One proton and three neutrons in the 0f7/2 shell with a Gaussian force: bounds on the lowest I = 2, T = 1 level

One proton and three neutrons occupy one j = 7/2 orbit, a finite basis of 16 states, as in the simplest model of ⁴⁴Sc on a ⁴⁰Ca core. In MeV,
H = −2 n₀ − 0.94 n₁ − 0.41 n₂ − 0.53 n₃ − 0.21 n₄ − 0.59 n₅ − 0.11 n₆ − 1.25 n₇,
where n_J counts the pairs of angular momentum J = 0, …, 7 (isospin 1 for even J, 0 for odd). The pair energies come, scaled and rounded, from an attraction ∝ exp(−r²/μ²) in even partial waves, and a repulsion half as strong in odd ones, with μ = 0.5 in units of the oscillator length. Bound E, the lowest of the three levels with total spin I = 2 and isospin T = 1.

Bounds are rounded outwards (lower ones down, upper ones up), and the certificate's collected terms down. Gaps and percentages come from the printed numbers.

⟨H⟩ depends only on the mean n_J ≥ 0, so minimizing it under any conditions that every state obeys bounds E from below. There are 4·3/2 = 6 pairs, so E ≥ 6·(−2) = −12. Written as a sum over pairs, T² fixes Y = n₀ + n₂ + n₄ + n₆ at T(T + 1)/2 + 3·4·2/8 = 4. Likewise I² fixes X = 2 n₁ + 6 n₂ + 12 n₃ + 20 n₄ + 30 n₅ + 42 n₆ + 56 n₇ at I(I + 1) + 4·2·j(j + 1) = 6 + 126 = 132. These sum rules give −9.60, at n₀ = 74/21, n₆ = 10/21 and n₇ = 2.

The square of the rank-k multipole operator (k = 2, …, 7) can't be negative. Recoupled into pairs, it is G_k = 4 + 2 Σ R_k(J) n_J ≥ 0, with R_k(J) = −8(−1)^J{7/2 7/2 J; 7/2 7/2 k} (a 6j symbol). The isovector one (k ≥ 1) is G′_k = 12 + 2 (Σ_(J even) − 3 Σ_(J odd)) R_k(J) n_J ≥ 0. The SO(5) quasi-spin Casimir gives n₀ = [(4 − v)(18 − v)/4 + t(t + 1) − 2]/8 at seniority v and reduced isospin t. State counting allows (v, t) = (2, 1) and (4, 1), with n₀ = 1 and 0, so n₀ ≤ 1.

Of these 14 inequalities the minimum violates five. Each step imposes the violated one that raises the bound most. Only the closest runners-up are named.
1. Imposing n₀ ≤ 1 gives E ≥ −5.72, at n₀ = 1, n₂ = 53/18, n₆ = 1/18 and n₇ = 2. In its place, G₇ (which was −3.0) would give −7.58, G₅ (which was −3.1) would give −8.14 and G₃ (which was −2.7) would give −8.52.
2. G′₁ = 12 − (126 n₀ − 354 n₁ + 102 n₂ − 234 n₃ + 46 n₄ − 18 n₅ − 42 n₆ + 294 n₇)/63 is −4.06 there. Imposing G′₁ ≥ 0 gives E ≥ −5.49, at n₀ = 1, n₁ = 8/27, n₂ = 5/2, n₆ = 1/2 and n₇ = 46/27. In its place, G₇ (which was −0.75) would give −5.55.
Now all 14 hold. For a certificate, subtract the conditions with rounded multipliers, collect terms, and give all 6 pairs the lowest coefficient:
H ≥ H − 1.54 (1 − n₀) − 0.0554 G′₁ − 0.912 (Y − 4) − 0.00481 (X − 132)
≥ 2.078 − 1.262 n₀ − 1.261 n₁ − 1.262 n₂ − 0.794 n₃ − 1.178 n₄ − 0.751 n₅ − 1.261 n₆ − 1.261 n₇
≥ 2.078 − 6·1.262 ≥ −5.50. The unrounded certificate, which isn't printed, proves the stronger −5.49.
Leaving out one group at a time, the linear program falls to −6.83 without seniority and to −5.55 without the G′_k, and can spare the even-rank G_k or the odd-rank G_k.

Trial states in this sector bound E from above. One of greatest G₂, with n_J ≈ 0.55, 0.43, 1.75, 0.49, 0.66, 0.08, 1.03, 0.99, gives E ≤ −4.03. The best I = 2, T = 1 vector in 38 determinants (20 ms), with n_J ≈ 0.93, 0.16, 1.37, 0.46, 0.66, 0.63, 1.04, 0.75, gives E ≤ −4.37. The best vector's excess of 1.13 MeV over −5.50 comes from the certificate's terms (multiplier times value in the unrounded state), led by 0.0554·7.41 for G′₁ (36%), 0.511·0.628 for n₅ (28%), 0.468·0.458 for n₃ (19%), 1.54·0.0723 for (1 − n₀) (10%) and 0.084·0.659 for n₄ (5%). The other 2% is rounding and smaller terms.

For O of the form a†a†a† (T1) or a†a†a (T2), the three-body terms of O†O + OO† ≥ 0 cancel, which leaves 37 matrix conditions on the n_J, of size ≤ 8. Step 2 violates six, above all T2 at rank 7/2 and isospin 1/2. That one implies −65 n₀ + 272 n₁ − 30 n₂ + 148 n₃ + 21 n₄ + 45 n₅ + 57 n₆ − 28 n₇ ≥ 0, where step 2 has −79, and this cut alone gives −5.35. With all 37, a minimum (uncertified) has n_J ≈ 1.00, 0.53, 2.10, 0.00, 0.09, 0.00, 0.81, 1.47.
conditions | E ≥ | gap | time
sum rules | −9.60 | 337% | <1 ms
linear program | −5.49 | 72% | 2 ms
+ T1 | −5.49 | 72% | 30 ms
+ T2 | −5.31 | 61% | 70 ms
Gaps to the upper bound are shares of the 1.55 MeV of binding below −2.82, the mean energy of all T = 1 states. So −5.31 ≤ E ≤ −4.37 MeV, with the lower bound from the T2 row, whose own certificate isn't printed.

Nearby spins have these numbers of levels, two lower bounds and upper bound.
I | levels | linear program | + T1, T2 | E ≤
1 | 3 | −5.13 | −4.94 | −3.84
2 | 3 | −5.49 | −5.31 | −4.37
3 | 5 | −5.08 | −4.92 | −3.89
4 | 4 | −5.43 | −5.25 | −4.45
5 | 5 | −4.99 | −4.84 | −3.93
6 | 4 | −5.32 | −5.15 | −4.56
7 | 4 | −4.87 | −4.73 | −4.21
8 | 2 | −3.63 | −3.50 | −2.96
The lowest T = 1 level lies at or below −4.56. Run on all 11 possible spins, listed or not, the linear program leaves I ≤ 7 for it, the least bound among the rest being −3.63 at I = 8. Adding T1 and T2 excludes no more.